Cutting a C₂₃H₁₇ radical with four hexagons into fragments: lower bounds in the Hubbard model

The molecule is C₂₃H₁₇, with the SMILES C=Cc1ccc2c(ccc3ccccc32)c1[CH]c1ccccc1. Its 23 carbons, numbered in that order, have one π orbital each, and the 26 bonds are 1–2–…–15, 16–17–…–23, 3–16, 6–15, 7–16, 10–15 and 18–23. The Hamiltonian is H = −t Σ hᵢⱼ + U Σ nᵢ↑nᵢ↓, where hᵢⱼ = Σσ (c†ᵢσ cⱼσ + h.c.) hops along a bond. Here t = 1 and U = 8, so energies are in units of t.

We bound E₀, the lowest energy of this finite lattice model with 23 π electrons, using interacting pieces of at most six atoms.

Bounds are rounded outwards (lower ones down, upper ones up). Gaps and percentages come from the printed numbers.

From above, the best determinant found gives −6.364 and a matrix-product state of bond dimension 300 gives E₀ ≤ −8.253, with a hopping energy of −15.8. For a lower bound, put xᵢ = nᵢ − 1 and qᵢ = xᵢ²/2. Since Σxᵢ = 0, the on-site terms equal 8Σqᵢ. If H is cut into pieces, E₀ is at least the sum of their lowest eigenvalues, each taken over all electron numbers N and spins S (Anderson's bound).

Start with the bonds. Each term is shared equally among those of the 26 pieces that contain it. Like pieces share a row.

piece | how many | N, S | energy ≥
−h₁₂ + 8q₁ + 4q₂ | 1 | 2, 0 | −0.6056
−h₂₃ + 4q₂ + (8/3)q₃ | 11 | 2, 0 | −0.9368
−h₃,₁₆ + (8/3)(q₃ + q₁₆) | 5 | 2, 0 | −1.0704
−h₄₅ + 4(q₄ + q₅) | 9 | 2, 0 | −0.8285

So E₀ ≥ −0.6056 − 11×0.9368 − 5×1.0704 − 9×0.8285 = −23.7189. The pieces' ground states disagree: ⟨q₂⟩ is 0.042 in {1, 2} but 0.090 in {2, 3} (the symmetry-averaged trial state has 0.037). Moving a little of a term to the piece where it contributes the higher energy raises the sum.

The next table tunes the shares, then adds a free-electron piece that spans the whole graph (its minimum is −Σ|one-electron levels|), and then lets overlapping pieces trade terms Sᵢ·Sⱼ, xᵢxⱼ and longer hops that cancel in the sum. A piece that lies inside a larger one is dropped. A linking piece is a bond that those rings miss, with its neighbours if that makes at most six.

pieces | how many | atoms in each | equal | tuned | free piece | trades | gap/hopping energy | seconds
bonds | 26 | 2 | −23.72 | −23.43 | −21.19 | −21.19 | 82% | 2.0
stars (an atom and its neighbours) | 22 | 3–4 | −13.32 | −10.50 | −10.50 | −10.36 | 13% | 4.3
connected triples | 36 | 3 | −14.73 | −12.25 | −12.25 | −12.20 | 25% | 9.1
hexagons with linking pieces | 7 | 5–6 | −11.02 | −10.09 | −10.09 | −9.97 | 11% | 12
connected sets of four | 58 | 4 | −14.22 | −10.05 | −10.05 | −9.69 | 9.1% | 62
bonds with all their neighbours | 25 | 4–6 | −12.70 | −9.57 | −9.57 | −9.28 | 6.5% | 57

For the bonds with all their neighbours, the three steps remove 70%, 0% and 7% of the equal shares' gap. The connected sets of four end above the hexagons with linking pieces, although the latter have up to six atoms.

Here is a whole certificate on the hexagons with linking pieces, with the shares from the column “tuned” rounded. A piece's slack is its mean in the trial state less its bound.

piece | copies | N, S | energy ≥ | slack
−(h₁₂ + h₂₃) − 0.6h₃₄ − 0.4h₃,₁₆ + 8(q₁ + q₂) + 7.5q₃ + 1.2q₄ − 0.1q₁₆ | 1 | 4, 0 or 6, 0 | −1.095 | 0.126
−0.4h₃₄ − (h₄₅ + h₅₆) − 0.3h₆₇ − 0.1h₇,₁₆ + 0.3q₃ + 6.8q₄ + 8q₅ + 2.8q₆ + 0.8q₇ − 0.1q₁₆ | 1 | 6, 0 | −1.203 | 0.234
−0.6h₃,₁₆ − 0.9h₇,₁₆ − 0.8h₁₆,₁₇ − 0.2h₁₇,₁₈ + 0.2q₃ + 2.5q₇ + 8.3q₁₆ + 4q₁₇ − 0.1q₁₈ | 1 | 5, 1/2 | −0.972 | 0.261
−0.7h₆₇ − (h₆,₁₅ + h₇₈ + h₈₉ + h₉,₁₀) − 0.6h₁₀,₁₅ + 5.2q₆ + 4.7q₇ + 8(q₈ + q₉) + 4.1q₁₀ + 5.3q₁₅ | 1 | 6, 0 | −2.262 | 0.750
−(h₁₀,₁₁ + h₁₁,₁₂ + h₁₂,₁₃ + h₁₃,₁₄ + h₁₄,₁₅) − 0.4h₁₀,₁₅ + 3.9q₁₀ + 8(q₁₁ + q₁₂ + q₁₃ + q₁₄) + 2.7q₁₅ | 1 | 6, 0 | −2.170 | 0.343
−0.2h₁₆,₁₇ − 0.8h₁₇,₁₈ − 0.6(h₁₈,₁₉ + h₁₈,₂₃) − 0.1q₁₆ + 4q₁₇ + 8.5q₁₈ + 0.7(q₁₉ + q₂₃) | 1 | 4, 1 or 6, 1 | −0.777 | 0.135
−0.4(h₁₈,₁₉ + h₁₈,₂₃) − (h₁₉,₂₀ + h₂₀,₂₁ + h₂₁,₂₂ + h₂₂,₂₃) − 0.4q₁₈ + 7.3(q₁₉ + q₂₃) + 8(q₂₀ + q₂₁ + q₂₂) | 1 | 5, 1/2 or 7, 1/2 | −1.702 | 0.079

So E₀ ≥ −1.095 − 1.203 − 0.972 − 2.262 − 2.170 − 0.777 − 1.702 = −10.181. The slacks add up to 1.928, which is this certificate's gap, and 39% of that lies in the piece on {6, 7, 8, 9, 10, 15}. The best entry in the table of all the cuts gives −9.28 ≤ E₀ ≤ −8.253.